Magnetization curves of an Ising model on the breathing pyrochlore lattice, with J₁, J₂, J₃ and J₄

The infinite breathing pyrochlore lattice has sites (0,0,0), (2,2,0), (2,0,2), (0,2,2), repeated with periods (5,5,0), (5,0,5) and (0,5,5), with metric R² = x² + y² + z². Each site has a spin σ = ±1, and H = Σ J σᵢσⱼ, counting each pair once, with couplings labelled by symmetry class.

class | R² | example | pairs per site
1 | 8 | (0,0,0) to (2,2,0) | 3/2
2 | 18 | (−3,−3,0) to (0,0,0) | 3/2
3 | 38 | (0,0,0) to (5,−3,2) | 6
4 | 50 | (0,0,0) to (−5,5,0) | 3

Bound the least energy per site E₀ at each magnetization M from 0 to 1, for (J₁, J₂, J₃, J₄) = (10, 5, −2, 1), (20, −11, 6, 5), (20, 9, 3, −1) and (−6, 3, −1, 2).

With spatial averages M = ⟨σ⟩ and C = ⟨σᵢσⱼ⟩, the energy per site is E = (3/2)J₁C₁ + (3/2)J₂C₂ + 6J₃C₃ + 3J₄C₄. An inequality that holds in every state of a small cluster can be averaged over all the cluster's symmetry images. That makes it a linear constraint on these moments in any configuration, periodic or not. Below, a, b, c, … are the values on a cluster's sites, in order, and brackets give the classes of their pairs. Coexisting domains of two structures attain the chord between their points (M, E). Kanamori's method proves a chord to be E₀ by writing E minus the chord as a sum of nonnegative terms.

For (10, 5, −2, 1), E = 15C₁ + (15/2)C₂ − 12C₃ + 3C₄. A search of periodic cells suggests these structures, with moments (M, C₁, C₂, C₃, C₄):
I: σ = −1 only where 2x + y ≡ 0, 1, 2, 9 mod 10 (8-site cell); (0, −1/3, −1/3, 1/3, −1/3); E = −25/2
II: σ = −1 only at (2,5,−3), (0,0,0), (5,−3,2), (−3,2,5), with periods (10,0,0), (0,10,0), (0,0,10) (16-site cell); (1/2, 0, 0, 1/2, 0); E = −6
III: σ = +1 everywhere; (1, 1, 1, 1, 1); E = 27/2

On the triangle a (5,2,−3), b (0,0,0), c (5,−3,2) [ab, bc in class 3; ac in 4], ⟨(a−b+c)²⟩ = 3 − 4C₃ + 2C₄ ≥ 1, as the sum is odd, so L₁ = 1 − 2C₃ + C₄ ≥ 0.
On the triangle a (−5,2,−3), b (−3,−3,0), c (0,0,0) [bc in 2; ab, ac in 3], (b+c−a)² ≥ 1 gives L₂ = 1 + C₂ − 2C₃ ≥ 0.
On the regular tetrahedron a (0,−3,−3), b (−3,0,−3), c (−3,−3,0), d (0,0,0) [all pairs in class 2], ⟨(a+b+c+d−1)²⟩ = 5 − 8M + 12C₂ ≥ 1, so L₃ = 1 − 2M + 3C₂ ≥ 0.
On the regular tetrahedron a (0,0,0), b (2,2,0), c (2,0,2), d (0,2,2) [all pairs in class 1], ⟨(a+b+c+d−1)²⟩ = 5 − 8M + 12C₁ ≥ 1, so L₄ = 1 − 2M + 3C₁ ≥ 0.
Chord I–II is exact, as E − (13M − 25/2) = 3L₁ + 3L₂ + (3/2)L₃ + 5L₄ ≥ 0.
On (−3,−3,0), (0,0,0) [in class 2], L₅ = ⟨(1−a)(1−b)⟩ = 1 − 2M + C₂ ≥ 0.
On (0,0,0), (2,2,0) [in class 1], L₆ = ⟨(1−a)(1−b)⟩ = 1 − 2M + C₁ ≥ 0.
Chord II–III is exact, as E − (39M − 51/2) = 3L₁ + 3L₂ + (9/2)L₅ + 15L₆ ≥ 0.

So in a field, with energy E − hM, M = 0 for 0 < h < 13, M = 1/2 for 13 < h < 39 and M = 1 for h > 39. A linear program at fixed M also bounds E₀, starting from the range that the one-site moment leaves each term alone (Fréchet's inequalities). The table gives its bound at the M of I and II as larger clusters are admitted, and the worst gap there, relative to the 25/2 by which I beats a random arrangement with the same M, which has E = 0.

M | 0 | 1/2 | gap
each term alone (Fréchet) | −75/2 | −12 | 200%
plus L on ≤ 3 sites | −51/2 | −6 | 104%
plus L on ≤ 4 sites | −25/2 | −6 | 0

For (20, −11, 6, 5), E = 30C₁ − (33/2)C₂ + 36C₃ + 15C₄. The candidates are:
IV: σ = −1 only where y ≡ 0, 7 mod 10 (8-site cell); (0, −1/3, 1, −1/3, −1/3); E = −87/2
V: σ = −1 only at (0,−3,−3), (−3,0,−3), (−3,−3,0), (0,0,0), with periods (10,0,0), (0,10,0), (0,0,10) (16-site cell); (1/2, 0, 1, 0, 0); E = −33/2
III: M = 1, E = 129/2

On (−3,0,−3), (0,0,0), (−5,5,0) [ab in 2; ac in 3; bc in 4], (a−b+c)² ≥ 1 gives L₇ = 1 − C₂ + C₃ − C₄ ≥ 0.
On the tetrahedron a (0,0,0), b (−5,5,0), c (0,2,2), d (−5,0,5) [ac in 1; bc, cd in 3; ab, ad, bd in 4], ⟨(a+b+c+d−1)²⟩ = 5 − 8M + 2C₁ + 4C₃ + 6C₄ ≥ 1, so L₈ = 2 − 4M + C₁ + 2C₃ + 3C₄ ≥ 0.
Chord IV–V is exact, as E − (54M − 87/2) = (33/5)L₄ + (78/5)L₇ + (51/5)L₈ + (9/10)(1 − C₂) ≥ 0.
On (0,0,0), (−5,5,0) [in class 4], L₉ = ⟨(1−a)(1−b)⟩ = 1 − 2M + C₄ ≥ 0.
On (0,0,0), (5,−3,2) [in class 3], L₁₀ = ⟨(1−a)(1−b)⟩ = 1 − 2M + C₃ ≥ 0.
Chord V–III is exact, as E − (162M − 195/2) = 30L₆ + (33/2)L₇ + (63/2)L₉ + (39/2)L₁₀ ≥ 0.
So M = 0 for 0 < h < 54, M = 1/2 for 54 < h < 162 and M = 1 for h > 162. At M = 0 the linear program's bound, with Fréchet's inequalities always kept, drops from −87/2 to −567/10 without L₄, −365/6 without L₇ and −155/2 without L₈. No other single L matters there.

For (20, 9, 3, −1), E = 30C₁ + (27/2)C₂ + 18C₃ − 3C₄. The candidates are:
VI: σ = −1 only where y ≡ 0 mod 5 (4-site cell); (0, −1/3, −1/3, −1/3, 1); E = −47/2
VII: σ = −1 only where x + y ≡ 4 mod 5 (4-site cell); (1/2, 0, 0, 0, 1); E = −3
III: M = 1, E = 117/2

On the tetrahedron a (−3,−3,0), b (0,0,0), c (2,0,2), d (0,2,2) [bc, bd, cd in 1; ab in 2; ac, ad in 3], ⟨(a+b+c+d−1)²⟩ = 5 − 8M + 6C₁ + 2C₂ + 4C₃ ≥ 1, so L₁₁ = 2 − 4M + 3C₁ + C₂ + 2C₃ ≥ 0.
Chord VI–VII is exact, as E − (41M − 47/2) = 3L₃ + (5/2)L₄ + 3L₇ + (15/2)L₁₁ ≥ 0.
Chord VII–III is exact, as E − (123M − 129/2) = (27/2)L₅ + 30L₆ + 18L₁₀ + 3(1 − C₄) ≥ 0.
So M = 0 for 0 < h < 41, M = 1/2 for 41 < h < 123 and M = 1 for h > 123. At M = 0 the linear program's bound drops from −47/2 to −53/2 without L₃, −149/6 without L₄ and −67/2 without L₁₁. No other single L matters there.

For (−6, 3, −1, 2), E = −9C₁ + (9/2)C₂ − 6C₃ + 6C₄. The candidates are:
VIII: σ = −1 only where y ≡ 0 mod 2 (8-site cell); (0, 1, −1/3, −1/3, −1/3); E = −21/2
IX: σ = −1 only at (0,0,0), (2,2,0), (2,0,2), (0,2,2), with periods (10,0,0), (0,10,0), (0,0,10) (16-site cell); (1/2, 1, 0, 0, 0); E = −9
III: M = 1, E = −9/2

On (5,−5,0), (0,0,0), (2,0,2) [bc in 1; ac in 3; ab in 4], (a+b−c)² ≥ 1 gives L₁₂ = 1 − C₁ − C₃ + C₄ ≥ 0.
Chord VIII–IX is exact, as E − (3M − 21/2) = (3/2)L₃ + 6L₁₂ + 3(1 − C₁) ≥ 0.
Chord IX–III is exact, as E − (9M − 27/2) = (9/2)L₅ + 6L₁₂ + 3(1 − C₁) ≥ 0.
So M = 0 for 0 < h < 3, M = 1/2 for 3 < h < 9 and M = 1 for h > 9. At M = 0 the linear program's bound drops from −21/2 to −27/2 without L₃ and −33/2 without L₁₂. No other single L matters there.

The searches whose results were kept took 0.02 s, with candidate clusters and inequalities already listed.